Whole electrons as constraints: quintet RuH⁺ as its bond stretches, (8e, 7o)

The bond length is set to r = 1.61, 3.2, 4 and 5.2 Å. At each point H is the Coulomb Hamiltonian of 8 electrons in the 7 active orbitals of a ⁵B₂ CASSCF/def2-TZVP (core potential on Ru) solution, with 4 inner orbitals (2 a₁, 1 b₁, 1 b₂) kept full. This finite model is defined by its integrals in double precision, and its lower bounds say nothing about the continuum.

The active orbitals are rotated to diagonalize their Löwdin population on one side of the bond, A (Ru), assigned to A if that exceeds ½, and made natural within each side. At 5.2 Å, A has orbitals 1, 2, 3, 4, 5 and 6 of these (C2v labels):
1 (b₂): Ru 4dπ
2 (a₁): Ru 5sσ
3 (a₁): Ru 4dδ
4 (a₁): Ru 4dσ
5 (a₂): Ru 4dδ
6 (b₁): Ru 4dπ
7 (a₁): H 1sσ

E(r) is H's lowest quintet eigenvalue, in millihartree (mEh) from −94.443 hartree, and the stretching energy is E(5.2 Å) − E(1.61 Å). Do the density-matrix lower bounds share out fractions of an electron, and what does it buy to forbid that?

Energy bounds are rounded outwards (lower ones down, upper ones up). The gaps and percentages that follow come from the printed numbers, and are rounded up where marked ≤.

⟨H⟩ is linear in the one- and two-electron density matrices (the moments), so its minimum under conditions that every state obeys is a lower bound, here certified in interval arithmetic. The minimizing moments are called the optimum. With annihilators a, occupations n = a†a and their total N, ⟨B†B⟩ ≥ 0 for any linear combination B of monomials aa (D), a†a† (Q) or a†a (G). For aaa (T1) or a†aa (T2), the three-electron terms cancel in ⟨B†B + BB†⟩ ≥ 0. With S_z = S = 2, the sum rules are ⟨X(N↑ − 6)⟩ = ⟨X(N↓ − 2)⟩ = ⟨XS₊⟩ = 0 for X = 1 or a†a.

A count K, meaning a sum of occupations with integer coefficients, has integer eigenvalues, so ⟨(K − j)(K − j − 1)⟩ ≥ 0 for every whole j. This cut is linear in the moments. It says that if ⟨K⟩ has the fractional part f, then K's variance is at least f(1 − f), where G only asks for 0.

Full CI gives a numerically exact trial state Ψ, and a stretching energy of 69.494 mEh. Each lower bound below is followed by its gap to the trial energy, as a share of that. N_A counts the active electrons on A, and is listed by its mean and variance (rounded and uncertified).
r | E ≤ | N_A in Ψ | E ≥ by DQG | its N_A | E ≥ by DQG+T1+T2 | its N_A
1.61 Å | 0.319 | 6.930, 0.345 | −0.061 (0.55%) | 6.930, 0.344 | 0.318 (≤ 0.0015%) | 6.930, 0.345
3.2 Å | 66.441 | 7.009, 0.025 | 63.62 (4.1%) | 7.008, 0.023 | 66.440 (≤ 0.0015%) | 7.009, 0.025
4 Å | 69.371 | 7.002, 0.003 | 66.13 (4.7%) | 7.002, 0.003 | 69.370 (≤ 0.0015%) | 7.002, 0.003
5.2 Å | 69.813 | 7.000, 0.000 | 66.50 (4.8%) | 7.000, 0.000 | 69.812 (≤ 0.0015%) | 7.000, 0.000
At 5.2 Å neither optimum clearly breaks the cut for N_A, but other counts can still be too sharp.

At 5.2 Å, Ψ has the leading weights |2111111⟩ 1.00 (digits are occupations), and the mean occupations 2.00, 1.00, 1.00, 1.00, 1.00, 1.00, 1.00. The DQG optimum has 1.84, 1.00, 1.04, 1.04, 1.04, 1.04, 1.00. A search over coefficients 0 and ±1 now adds, at first one at a time, cuts that are violated by over 0.001 (n with no arrow counts both spins). Each line describes the optimum under the cuts above it, only the first few are shown, and a sum marked ≈ was taken before rounding. From DQG, each line's cut is the best of up to six tried.

From DQG, where E ≥ 66.50:
K = n₃ + n₅ has the mean 1.044 + 1.037 ≈ 2.082 and, from its terms' variances and covariances, the variance 0.045 + 0.039 + 2(−0.028) ≈ 0.030, below 0.082×0.918 = 0.075 (in Ψ, 2.000 and 0.000). Imposing ⟨(K − 2)(K − 3)⟩ ≥ 0 gives E ≥ 66.57, with 2.1% of the gap closed.
K = n₁↓ + n₄ has the mean 1.879 and the variance 0.071, below 0.879×0.121 = 0.106 (in Ψ, 2.000 and 0.000). Imposing ⟨(K − 1)(K − 2)⟩ ≥ 0 gives E ≥ 66.61, with 3.3% of the gap closed so far.
K = n₁↓ + n₅ has the mean 1.872 and the variance 0.073, below 0.872×0.128 = 0.112 (in Ψ, 2.000 and 0.000). Imposing ⟨(K − 1)(K − 2)⟩ ≥ 0 gives E ≥ 66.65, with 4.5% of the gap closed so far.

At 3.2 Å, the orbitals are 1 [Ru 4dπ, b₂], 2 [σ on Ru, a₁], 3 [Ru 4dδ, a₂], 4 [Ru 4dπ, b₁], 5 [Ru 4dδ, a₁], 6 [σ on Ru, a₁] and 7 [H 1sσ, a₁], with the first 6 on A. Ψ has the leading weights |2111111⟩ 0.971, |2211110⟩ 0.013, |2011112⟩ 0.0044, |2111102⟩ 0.0038, and the mean occupations 2.00, 1.01, 1.00, 1.00, 1.00, 1.00, 0.99. The DQG optimum has 1.84, 1.03, 1.05, 1.05, 1.04, 1.01, 0.99.

From DQG, where E ≥ 63.62:
K = n₁ + n₃ + n₅ has the mean 3.926 and the variance 0.049, below 0.926×0.074 = 0.069 (in Ψ, 4.000 and 0.000). Imposing ⟨(K − 3)(K − 4)⟩ ≥ 0 gives E ≥ 63.63, with 0.4% of the gap closed.
K = n₃ + n₅ has the mean 2.087 and the variance 0.060, below 0.087×0.913 = 0.079 (in Ψ, 2.001 and 0.001). Imposing ⟨(K − 2)(K − 3)⟩ ≥ 0 gives E ≥ 63.64, with 0.7% of the gap closed so far.

The lower bounds after up to 24 such cuts each (at most 12 a round), with the share of each gap that the cut for N_A alone closes, and that all of them close (– if the search found none violated by over 0.001 at the start, or there was no gap):
r | DQG and cuts | N_A alone | all cuts | DQG+T1+T2 and cuts | N_A alone | all cuts
1.61 Å | 0.035 (0.41%) | – | 25% | 0.318 (≤ 0.0015%) | – | –
3.2 Å | 63.64 (4.0%) | – | 0.7% | 66.440 (≤ 0.0015%) | – | –
4 Å | 66.66 (3.9%) | – | 16% | 69.370 (≤ 0.0015%) | – | –
5.2 Å | 66.65 (4.6%) | – | 4.5% | 69.812 (≤ 0.0015%) | – | –

At 5.2 Å, DQG with cuts (21 s, the whole search included) is still looser than DQG+T1+T2 without (7.2 s). In this orbital space the stretching energy is at least 66.50 − 0.319 = 66.181 mEh by DQG, and at least 69.812 − 0.319 = 69.493 by DQG+T1+T2.